Bounds on the spin states of a linear bridge between two e_g¹ ions

The cluster has five orbitals and four electrons, with model parameters in eV:
- ions A and B: orbitals z² and x²−y² at ε = 1.4, with z² raised by 1; U = 4, J = 0.8
- ligand L: orbital z at ε = −3; U = 3
Each atom has Σ εᵢnᵢ + U Σ nᵢ↑nᵢ↓, plus Kanamori's (U − 5J/2)nᵢnⱼ − 2J Sᵢ·Sⱼ + J(c†ᵢ↑c†ᵢ↓cⱼ↓cⱼ↑ + h.c.) for each pair of its orbitals. The hopping −t Σσ (c†ᵢσ cⱼσ + h.c.) has t = 1.5 for A(z²)–L(z) and B(z²)–L(z).

E(S) is this finite model's lowest energy with total spin S, measured from −0.2 eV, the rounded minimum without hopping. Which spin is lowest, and how much of the Hilbert space does a proof need?

Bounds are rounded outwards (lower ones down, upper ones up, after a tiny safety margin that can shift even round values). Unless stated otherwise, differences and percentages come from the printed numbers, and those marked ≤ are rounded up.

Write n(s) for an atom with n electrons and spin s. The atomic multiplets used below are
- A and B: 1(1/2) at 1.4; 2(1) at 5.4; 2(0) at 7; 3(1/2) at 14.2
- L: 0(0) at 0; 1(1/2) at −3; 2(0) at −3

Sort the states of spin S into classes by the multiplet on each atom, merging classes that differ by a symmetry of the bond pattern. If a state's parts have lengths xₖ, then ⟨H⟩ ≥ Σ fₖxₖ² − 2Σ τₖₗxₖxₗ, where fₖ is class k's atomic energy and τₖₗ, for l < k, is the norm of the hopping between two classes. So this comparison matrix's lowest eigenvalue bounds E(S) from below. H also conserves the parity of the electron count in each of {A(z²), L(z), B(z²)}, A(x²−y²) and B(x²−y²), so each parity sector can have its own matrix, and E(S) is at least the least of their bounds. Numerically a lowest state lies in (even, odd, odd) for S = 0 and 1. There the matrix has six classes for S = 0 and six classes for S = 1.

class | A L B | f | τ to earlier rows, S = 0 | τ to earlier rows, S = 1 | x² at the bound, S = 0 | true weight
1 | 1(1/2) 2(0) 1(1/2) | 0 | – | – | 0.754 | 0.754
2 | 2(1) 1(1/2) 1(1/2) | 4 | 2.60 to 1 | 2.60 to 1 | 0.198 | 0.198
3 | 2(0) 1(1/2) 1(1/2) | 5.6 | 1.50 to 1 | 1.50 to 1 | 0.038 | 0.038
4 | 2(1) 0(0) 2(1) | 11 | 2.12 to 2 | 2.12 to 2 | 0.006 | 0.006
5 | 2(1) 0(0) 2(0) | 12.6 | no such state | 1.50 to 2, 1.50 to 3 | – | –
6 | 2(0) 0(0) 2(0) | 14.2 | 2.12 to 3 | no such state | 0.0007 | 0.0007
7 | 3(1/2) 0(0) 1(1/2) | 15.8 | 1.84 to 2, 1.06 to 3 | 1.84 to 2, 1.06 to 3 | 0.003 | 0.003

With their entries unrounded, the matrices' lowest eigenvalues are at least −1.66857 and −1.72352. Next, keep all states below a cut in f. Alone they give an upper bound. Keeping their coupling to the rest, whose own block is replaced by floors from its comparison matrix, gives a lower bound. For S = 0 the cuts keep 1, 4, 16, 26 and 43 of 50 states. The last row is a verified diagonalization, and the others took 0.2 s in all.

method | E(0) | E(1)
classes by charge alone | ≥ −2.0980 | ≥ −2.0964
classes by multiplet | ≥ −1.6686 | ≥ −1.7236
classes by multiplet and parity | ≥ −1.6686 | ≥ −1.7236
cut at 1 eV | [−1.669, 0.001] | [−1.724, 0.001]
cut at 3 eV | [−1.669, 0.001] | [−1.724, 0.001]
cut at 6 eV | [−1.669, −1.534] | [−1.667, −1.534]
cut at 10 eV | [−1.669, −1.534] | [−1.667, −1.534]
cut at 16 eV | [−1.6686, −1.6685] | [−1.6667, −1.6666]
all states | [−1.66857, −1.66856] | [−1.66666, −1.66665]

For S = 0 the multiplet bound in the sector shown is tight to 10⁻⁶ eV before rounding. The ground state is a singlet, as the same diagonalization puts the spins not shown at or above 3.407 eV, and the triplet is 1.90 to 1.92 meV higher. Given its upper bound, the rows down to the cut at 6 eV already exclude the other spin shown. Comparing the bounds by multiplet and parity with each other would wrongly favour S = 1.

With every hopping scaled, the bound by multiplet and parity and a numerical eigenvector give these brackets.

factor | E(0) | E(1) | width/|E(0)|
0.25 | [−0.12798, −0.12797] | [−0.12844, −0.12795] | ≤0.01%
0.5 | [−0.48537, −0.48536] | [−0.4914, −0.4850] | ≤0.01%
1.5 | [−3.20440, −3.20439] | [−3.361, −3.200] | ≤0.01%
2 | [−4.92572, −4.92571] | [−5.217, −4.919] | ≤0.01%